Bosons with three-body repulsion on the body-centred cubic lattice at filling 1

Each site of the infinite body-centred cubic lattice holds any number of bosons, n = b†b. A site has 8 neighbours.
H = −Σ_⟨ij⟩ K_ij + Σ u_i, with K_ij = b_i†b_j + h.c. and u = 8n(n − 1) + 20n(n − 1)(n − 2).
Bound e, the lowest energy per site at mean density ⟨n⟩ = 1.

Bounds and percentage ranges are rounded outwards (lower ends down, upper ends up). Gaps and other percentages come from the printed numbers.

Anderson's bound writes H as a sum of overlapping cluster Hamiltonians h, each at least its lowest level. Single bonds need no chemical potential here. Each h conserves N = Σ n, so small N can be diagonalized (levels at or near the minimum are rounded down, to certified floors). For the tail of large N, h is bounded by a sum of one-site floors, since ±K_ij ≤ n_i + n_j.
A bond has h = −K₁₂ + (1/8)(u₁ + u₂). On |1, 1⟩, |2, 0⟩ (symmetrized) it is [0, −2; −2, 2]. For N = 0…2 the lowest levels are 0, −1, −1.2361. For whole n the floor is 2.5n³ − 6.5n² + 3n ≥ n − 2 on each end, so h ≥ N − 4, which is at least −1 from N = 3 on. So e ≥ 4 × (−1.2361) ≥ −4.945.

For the star of bonds around a site, let h be 0.56u − 2.73n at the centre, plus the mean of 0.44u − 1.84n − 4K over its 8 neighbours. For N = 0…12 the lowest levels are 0, −3.367, −4.445, −5.295, −5.991, −6.559, −7.012, −7.352, −7.574, −7.6627, −7.598, −7.36, −6.94, and none is below −6.333 from there to N = 18. For whole n the floor is 11.2n³ − 29.12n² + 11.19n ≥ 8n − 20.5 on the centre and 1.1n³ − 2.86n² + 1.03n ≥ 8n − 16.95 on each of 8 tips, so h ≥ 8N − 156.1, which is at least −4.1 from N = 19 on. The stars add up to H with u replaced by u − 4.57n, so e ≥ 4.57 − 7.6627 ≥ −3.093.

Trial states bound e from above. The best Gutzwiller product of one-site states that was found has probabilities P(0), P(1), … ≈ 0.171, 0.658, 0.170, 0.001, <0.001, … with |⟨b⟩| = 0.83. From its unrounded amplitudes, on-site energy 2.849 and hopping −5.492 give e ≤ −2.643. Products of clusters of 2 sites, holding 1/8 of the bonds, give −2.658. Those of 4 sites, holding 1/4 of the bonds, give −2.673.

In the table, a cluster's bonds first have equal weights within a class, each with its share of its ends. Then each u, n and bond gets its own weight. The chemical potential is optimized for every entry. Sectors up to the listed N are certified one by one, on symmetric states, which hold the lowest level by Perron–Frobenius. Gaps from the reweighted bounds to −2.673 are relative to T = 5.51, the size of the hopping energy in the cluster product.
clusters | sites | N ≤ | states in the largest sector | e ≥ (equal) | e ≥ (reweighted) | gap | seconds
bonds | 2 | 24 | 13 | −4.945 | −4.945 | 41% | 0.07
4-rings | 4, 4 | 8 | 29 | −3.783 | −3.783 | 20% | 0.1
stars | 9 | 19 | 1665 | −3.103 | −3.093 | 7.6% | 2

Once averaged over the lattice's symmetries, a state has the same ⟨n⟩, ⟨u⟩ and ⟨K⟩ throughout each class, and reweighting exploits that. The optimum of the equally weighted stars has these uncertified averages:
part | averages | its best share of the class's u or K
α: 1 site of degree 8 | ⟨n⟩ = 1.00, ⟨u⟩ = 2.85 | 0.56
β: 8 sites of degree 1 | ⟨n⟩ = 1.00, ⟨u⟩ = 2.53 | 0.44
8 bonds α–β | ⟨K⟩ = 1.45 | 1.00
After reweighting, ⟨u⟩ = 2.71 on sites and ⟨K⟩ = 1.45 on bonds. Leaving the weights of n or of u unoptimized gives −3.095 or −3.103. With all weights free, also making equivalent sites agree on every P(n) up to n = 4 gives −3.092. At the reweighted optimum (−3.093) the 9-site cluster has N = 9, and P(n) ≈ 0.164, 0.672, 0.163, 0.001, <0.001, … on a site of degree 8, against 0.170, 0.660, 0.169, 0.001, <0.001, … in the cluster product. Thus −3.092 ≤ e ≤ −2.673, and the Gutzwiller bound is too high by 0.54% to 8.2% of T.

With the hopping scaled by s, using reweighted stars:
s | e ≥ | Gutzwiller e ≤ | its largest |⟨b⟩|
1/4 | −0.094 | 0.000 | 0
1/2 | −0.611 | −0.296 | 0.63
3/4 | −1.715 | −1.340 | 0.78
5/4 | −4.591 | −4.063 | 0.85
3/2 | −6.157 | −5.552 | 0.87
2 | −9.414 | −8.664 | 0.89
As e is concave in s, the true hopping energy at s = 1 is at least (−9.414 + 2.673)/1 = −6.741 and at most (−2.673 + 0.611)/0.5 = −4.124.